Weighted clusters for the transverse-field Ising antiferromagnet on the J₁–J₂ hyperoctagon lattice, J = (1, 0.2), h = 0.8

Spins 1/2 with Pauli matrices X, Y, Z sit on the infinite J₁–J₂ hyperoctagon lattice. Its 3D cell has four sites (A1 to A4), and A2(0,1,0) is A2 shifted by (0,1,0) cells. Each cell's 18 bonds form two symmetry classes:
class 1, J₁ = 1: A1–A2(0,1,0), A1–A3(0,0,−1), A1–A4, A2–A3(1,0,0), A2–A4, A3–A4 (first neighbours, making a connected net)
class 2, J₂ = 0.2: A1–A2, A1–A2(−1,0,−1), A1–A3, A1–A3(1,1,0), A1–A4(0,1,0), A1–A4(0,0,−1), A2–A3, A2–A3(0,−1,−1), A2–A4(1,0,0), A2–A4(0,−1,0), A3–A4(−1,0,0), A3–A4(0,0,1) (second neighbours, making separate nets)
H = Σ J ZᵢZⱼ − h Σ Xᵢ counts each bond once, with h = 0.8. Bound the ground-state energy per site, e.

Bounds are rounded outwards (lower ones down, upper ones up). Gaps and percentages come from the printed numbers.

Let z₁, z₂ be the means of ⟨ZZ⟩ over each class and x that of ⟨X⟩ over the sites. Then e = 1.5 z₁ + 0.6 z₂ − 0.8 x. A site's X term anticommutes with its half of its bonds, of norm 2.1. Their squares add, so e ≥ −√(0.8² + 2.1²) ≥ −2.2473.

Any state bounds e from above. These repeat a unit along the given cell vectors, perhaps with commuting or disjoint gates on top, so that interval arithmetic can evaluate them on the infinite lattice.
optimized unit | repeated by | e ≤
eight unentangled spins | (1,1,0) (1,0,1) (0,1,1) | −1.0777
eight spins with 36 commuting gates exp(−iθSᶻSᶻ), one a bond, in local axes | (1,1,0) (1,0,1) (0,1,1) | −1.0996
one 16-site cluster | (1,1,2) (1,−1,0) (0,1,−1) | −1.0940
one 16-site cluster joined by four 4-site gates | (1,1,2) (1,−1,0) (0,1,−1) | −1.1188

For Anderson's cluster bound, spread one cell's total couplings, 6 for z₁, 2.4 for z₂ and −3.2 for x, over the matching terms in a cluster, to make an operator W. Averaged over its symmetry copies, ⟨W⟩ = 4e in the ground state, so e ≥ λ/4 for its lowest eigenvalue λ. The weights can be tuned, and other terms added with weights that cancel over equivalent places, since neither changes that average. These are six of 50 clusters tried with tuned weights, each the best trade-off of bound and simplicity in its size range, except IV, picked as a weaker contrast:
I, A1 with three of its nine neighbours: A1, A4, A2(0,1,0), A3(0,0,−1)
II, a class-1 bond with four of its twelve neighbours: A1, A2(0,1,0), A4, A3(0,0,−1), A4(0,1,0), A3(1,1,0)
III, A1 with seven of its nine neighbours: A1, A2(0,1,0), A4, A3(0,0,−1), A2, A2(−1,0,−1), A3, A4(0,0,−1)
IV, a class-2 triangle with six of its 19 neighbours: A1, A2, A3, A1(0,−1,0), A1(0,0,1), A2(−1,0,0), A2(0,1,0), A3(1,0,0), A3(0,0,−1)
V, A1 with its nine neighbours: A1, A4, A2(0,1,0), A3(0,0,−1), A2, A3, A4(0,1,0), A4(0,0,−1), A2(−1,0,−1), A3(1,1,0)
VI, A1 with its nine neighbours and two further sites: A1, A2(0,1,0), A4, A3(0,0,−1), A2, A2(−1,0,−1), A3, A4(0,0,−1), A4(0,1,0), A3(1,1,0), A3(0,1,0), A4(1,1,0)

The table has certified lower bounds on e, with the number of free weights in brackets. The gap is from a row's best bound to the best trial state's energy, relative to that energy's magnitude, 1.1188.
cluster | sites | bonds by class | equal weights | tuned weights | added pair terms | added three-site terms | gap | seconds
I | 4 | 3+3 | −1.2774 | −1.1401 (1) | none free | none free | 1.9% | 0.1
II | 6 | 5+6 | −1.2943 | −1.1350 (3) | −1.1323 (7) | −1.1315 (16) | 1.1% | 0.4
III | 8 | 7+9 | −1.2699 | −1.1318 (11) | −1.1294 (31) | −1.1287 (131) | 0.88% | 9
IV | 9 | 6+6 | −1.5070 | −1.2703 (2) | −1.2491 (4) | −1.2475 (11) | 12% | 0.8
V | 10 | 9+12 | −1.2569 | −1.1300 (5) | −1.1291 (11) | −1.1286 (49) | 0.88% | 10
VI | 12 | 11+14 | −1.2555 | −1.1297 (18) | −1.1284 (81) | not run | 0.86% | 54
On VI, tuned weights close 92% of the gap from −1.2555 and added pair terms 0.95%. The 8 sites of III beat the 9 of IV by 0.1188.

Number the sites of III from 1 to 8. Each row's terms share its weight evenly.
for | terms | equal weight | mean in a ground state of that W | tuned weight
z₁ | 1–2 | 6/7 | −0.686 | 0.92
z₁ | 1–3, 1–4 | 12/7 | −0.165 | 2.95
z₁ | 3–5, 4–6 | 12/7 | −0.675 | 1.07
z₁ | 3–7, 4–8 | 12/7 | −0.675 | 1.06
z₂ | 1–5, 1–6 | 8/15 | 0.005 | 0.45
z₂ | 1–7, 1–8 | 8/15 | 0.005 | 0.45
z₂ | 2–3, 2–4 | 8/15 | 0.071 | 0.72
z₂ | 3–4 | 4/15 | −0.475 | 0.37
z₂ | 5–7, 6–8 | 8/15 | 0.472 | 0.41
x | 1 | −0.4 | 0.644 | −1.47
x | 2 | −0.4 | 0.715 | −0.03
x | 3, 4 | −0.8 | 0.473 | −1.69
x | 5, 6 | −0.8 | 0.712 | −0.01
x | 7, 8 | −0.8 | 0.712 | 0
Equal weights let z₁ be −0.686 on 1–2 but −0.165 on the equivalent 1–3. Tuning gives these two terms the weights 0.92 and 1.5, and both means become −0.347 in a mixture of the tuned W's lowest states. With these rounded weights, interval Cholesky factorization proves W ≥ −4.5285, so e ≥ −1.1322. The table's −1.1318 comes from a separate certificate, with the weights tuned to seven decimals.

That optimum still tells apart operators that the lattice makes equivalent. Added terms equalize the set below, the best of up to four tried, using four of the 20 further free weights.
added terms | mean beforehand | weight
Y₁Y₅, Y₁Y₆ | 0.011 | 0.019
Y₁Y₇, Y₁Y₈ | 0.011 | 0.019
Y₂Y₃, Y₂Y₄ | 0.009 | −0.041
Y₃Y₄ | 0.002 | −0.024
Y₅Y₇, Y₆Y₈ | 0.342 | 0.027
The 14 earlier weights are now 0.774, 2.83, 1.198, 1.198, 0.511, 0.512, 0.572, 0.331, 0.474, −1.309, −0.001, −1.834, −0.028, −0.028. With this rounding, W ≥ −4.5224, so e ≥ −1.1306, a gain of 0.0016. The table's −1.1294 comes from a separate certificate, with all 31 free weights tuned to seven decimals.

The best lower bound is the table's entry for VI with added pair terms, whose certificate isn't printed. So −1.1284 ≤ e ≤ −1.1188, which is 0.0411 to 0.0507 below the unentangled state's −1.0777. Diagonalizing 16 sites with periods (1,1,2) (1,−1,0) (0,1,−1) gives an uncertified −1.1202.
uncertified mean | optimum of cluster VI | best trial state | difference × coefficient in e
z₁ | −0.3970 | −0.4055 | −0.0128
z₂ | 0.0889 | 0.1375 | 0.0292
x | 0.7328 | 0.7413 | −0.0068
The last column adds up to 0.0096, which is cluster VI's gap.

Retuning cluster V, without added terms, at other values of h gives these bounds, beside its uncertified means:
h | e ≥ | z₁ | z₂ | x
0.2 | −0.9112 | −0.99 | 0.99 | 0.11
0.4 | −0.9460 | −0.94 | 0.94 | 0.24
0.6 | −1.0092 | −0.83 | 0.80 | 0.41
1 | −1.2856 | −0.33 | 0.02 | 0.81
1.2 | −1.4513 | −0.29 | 0.01 | 0.85
1.6 | −1.8020 | −0.24 | 0.001 | 0.90
Used as a trial state at another h, the original ground state has energy e + (−x)(h − 0.8), which can't be below that row's bound. Since e ≤ −1.1188, h = 1.2 gives x ≤ (−1.4513 + 1.1188)/(−0.4) ≤ 0.832 and h = 0.6 gives x ≥ (−1.0092 + 1.1188)/0.2 ≥ 0.548.